Barta's bound for the XXZ model on a 10-site fragment of the simple cubic lattice

For 10 spins 1/2, H = Σ (SᵢˣSⱼˣ + SᵢʸSⱼʸ + 0.5 SᵢᶻSⱼᶻ) over 13 bonds: 1–2, 1–3, 2–5, 3–5, 4–5, 4–6, 4–8, 5–7, 5–9, 6–7, 7–10, 8–9, 9–10. Bound the lowest energy E with total Sᶻ = 0, and the step from E to the lowest energy with Sᶻ = 1.

Bounds are rounded outwards (lower ones down, upper ones up) unless marked “about”, and the stars' minima are rounded down. Errors and the step's range come from the printed bounds.

Rotating the sublattice {1,5,6,8,10} by π about z (Marshall) makes every exchange element −1/2, so E ≥ min Hψ/ψ for any ψ > 0 on the 252 configurations with 5 spins down. If a counts antiparallel bonds, ψ = 1 has Hψ/ψ = 1.625 − 0.75a. As a is at most 13 and averages 13×2×5×5/(10×9) = 65/9, −8.125 ≤ E ≤ −3.791.

Take ψ = tᵃ with t = 1.26. Exchanging an antiparallel bond's spins adds −½t^(the change in a) to the diagonal energy. The worst configuration at each a:
a | configurations | down spins of the worst | Hψ/ψ
13 | 2 | {2,3,4,7,9} | −1.625 − ½(2t⁻² + 6t⁻³ + 2t⁻⁵ + 3t⁻⁶) ≥ −4.445
11 | 4 | {1,2,4,7,9} | −1.125 − ½(t² + t⁻¹ + 6t⁻³ + 3t⁻⁴) ≥ −4.411
10 | 14 | {1,4,5,7,9} | −0.875 − ½(2t + 6t⁻¹ + 2t⁻²) ≥ −5.146
9 | 30 | {1,4,5,7,8} | −0.625 − ½(3t + 1 + 3t⁻¹ + 2t⁻²) ≥ −4.836
8 | 58 | {2,4,5,7,9} | −0.375 − ½(t⁵ + t² + 6t⁻¹) ≥ −5.138
7 | 54 | {2,3,4,5,7} | −0.125 − ½(t⁶ + 2t + 2 + 2t⁻¹) ≥ −5.180
6 | 54 | {2…6} | 0.125 − ½(t⁴ + t³ + t² + t + 2) ≥ −4.560
5 | 30 | {2,4,5,6,7} | 0.375 − ½(t⁴ + 3t³ + t²) ≥ −4.680
4 | 6 | {1…5} | 0.625 − ½(2t⁴ + 2t) ≥ −3.156
So E ≥ −5.180. Raising t worsens the row a = 7, and lowering it a = 10. Numerically, those values of a hold 15% and 20% of the true state's weight.

For comparison, a star of d bonds with Sᶻ = m has its lowest level at −Δ/4 − ½√((d+1)²/4 + (Δ² − 1)m²) if |m| ≤ (d − 1)/2, where Δ = 0.5 is the zz coupling. Its polarized states, at Δd/4, lie higher. H is the sum of the stars of 2 and 5 bonds around {1,5,6,8,10}, with the minima −0.125 − ½√(1.5² − 0.75×0.5²) and −0.125 − 6/4, so E ≥ −4×0.844 − 1.625 = −5.001.

The eigenvector certifies −4.49936 ≤ E ≤ −4.49935. Barta's and Rayleigh's bounds, each optimized, with parameters counted after symmetry and errors relative to that upper end:
  tᵃ (1 parameter): −5.152 (15%) and −4.354 (3.2%)
  a factor per bond (4 parameters): −4.714 (4.8%) and −4.442 (1.3%)
  + pairs at distance 2 (9 parameters): −4.577 (1.7%) and −4.4957 (0.081%)
  + all pairs (9 parameters): −4.577 (1.7%) and −4.4957 (0.081%)
Rayleigh's best t is about 1.289, and at its unrounded value Barta's bound is about −5.5.

With 4 spins down, such functions give [−4.369, −4.2179]. So by them alone the step lies between −4.369 + 4.4957 = 0.1267 and −4.2179 + 4.577 = 0.3591. That sector's eigenvector certifies [−4.22508, −4.22507], and the two eigenvectors narrow the difference to [0.27427, 0.27429].